A particle in a polyiamond of 23 triangles

·· ·· ·· ▲A ·· ▲B ·· ··
·· ·· ▲C ▼D ▲E ▼F ▲G ▼H
▼I ▲J ▼K ▲L ▼M ▲N ▼O ▲P
·· ▼Q ▲R ▼S ▲T ▼U ▲V ▼W

These equilateral triangles of side 1 are joined along their common edges. Bound the lowest eigenvalue λ₁ of the continuum −∇² with hard walls. How fast do the bounds converge?

Bounds are rounded outwards (lower ones down, upper ones up), and the tabulated levels μ are rounded down. Gaps and errors come from the printed numbers.

The area is 23√3/4, so Faber–Krahn gives λ₁ ≥ 1.824. Along the three lattice directions, chord lengths ℓ are at most (4, 4, 4) in M; (4, 4, 3) in E, L, N, S and U; (4, 3, 3) in D, F, K, O and T. Each chord costs at least π²/ℓ², |∇ψ|² is 2/3 of the three squared derivatives' sum, and no triangle, listed or not, has a smaller Σ1/ℓ² than the first, so λ₁ ≥ (2π²/3)(1/16 + 1/16 + 1/16) ≥ 1.233.

Crouzeix–Raviart functions are linear on each triangle and match only at edge midpoints. Their lowest level μ obeys μu = 16u − 4s, where s sums u over the other edges of an edge's two triangles. By Collatz–Wielandt, the largest s/u for any positive u on the 27 inner edges bounds μ from below:

edge | u | s | s/u ≤
AD | 33 | 43 + 71 = 114 | 3.455
BF | 39 | 76 + 61 = 137 | 3.513
CD | 43 | 33 + 47 + 71 = 151 | 3.512
CK | 47 | 43 + 48 + 75 = 166 | 3.532
DE | 71 | 33 + 43 + 76 + 97 = 249 | 3.508
EF | 76 | 39 + 71 + 97 + 61 = 268 | 3.527
EM | 97 | 71 + 76 + 97 + 99 = 343 | 3.537
FG | 61 | 39 + 76 + 36 + 64 = 215 | 3.525
GH | 36 | 61 + 64 = 125 | 3.473
GO | 64 | 61 + 36 + 81 + 47 = 225 | 3.516
IJ | 21 | 48 + 25 = 73 | 3.477
JK | 48 | 47 + 21 + 25 + 75 = 168 | 3.500
JQ | 25 | 21 + 48 + 18 = 87 | 3.480
KL | 75 | 47 + 48 + 97 + 72 = 264 | 3.520
LM | 97 | 97 + 75 + 72 + 99 = 343 | 3.537
LS | 72 | 75 + 97 + 38 + 44 = 254 | 3.528
MN | 99 | 97 + 97 + 81 + 75 = 350 | 3.536
NO | 81 | 64 + 99 + 75 + 47 = 285 | 3.519
NU | 75 | 99 + 81 + 45 + 39 = 264 | 3.520
OP | 47 | 64 + 81 + 19 = 164 | 3.490
PW | 19 | 47 + 17 = 64 | 3.369
QR | 18 | 25 + 38 = 63 | 3.500
RS | 38 | 72 + 18 + 44 = 134 | 3.527
ST | 44 | 72 + 38 + 45 = 155 | 3.523
TU | 45 | 75 + 44 + 39 = 158 | 3.512
UV | 39 | 75 + 45 + 17 = 137 | 3.513
VW | 17 | 19 + 39 = 58 | 3.412

So μ ≥ 16 − 4×343/97 = 180/97, from EM and LM. Liu's bound 1/λ₁ ≤ 1/μ + (0.1893h)² allows for what such functions miss on triangles of side h. With h = 1 it gives λ₁ ≥ 1.739. From above, take a continuous piecewise linear ψ with these values on the lattice with h = 1/2, where dots lie on the wall:

                 ·       ·
               ·   ·   ·   ·
             ·   4   ·   4   ·   ·   ·
           ·   8  11  11   9   4   ·
 ·   ·   ·   9  16  18  16  10   ·
   ·   3   8  16  20  20  16   8   ·
     ·   5  11  16  18  16  11   5   ·
       ·   5   8  10  10   8   5   ·
         ·   ·   ·   ·   ·   ·   ·

With Σψ² = 4407 and Σψψ′ = 11395 over neighbouring pairs, λ₁ ≤ 32(13221 − 11395)/(13221 + 11395) ≤ 2.374. On finer meshes, the same two methods give:

h | edges | μ | lower | upper | gap/upper | time
1/2 | 123 | 2.10617 | 2.0671 | 2.3665 | 13% | 10 ms
1/4 | 522 | 2.17126 | 2.16075 | 2.25956 | 4.4% | 20 ms
1/8 | 2148 | 2.19464 | 2.19194 | 2.22638 | 1.5% | 60 ms
1/16 | 8712 | 2.20334 | 2.20266 | 2.21528 | 0.57% | 0.6 s (also bounding λ₂ to λ₅)

Given λ₂ ≥ 4.75 from the last mesh, Lehmann–Goerisch with 1869 quartic functions narrows this to 2.208892 ≤ λ₁ ≤ 2.208939.

Against λ₁ ≈ 2.20892, halving h divides the lower bound's error by 2.94, 2.84 and 2.71 in turn, and the upper bound's by 3.11, 2.90 and 2.75. The widest corner is 300°, where ψ grows as r^(3/5), so the factor should tend to 2^(6/5) = 2.30 rather than 4.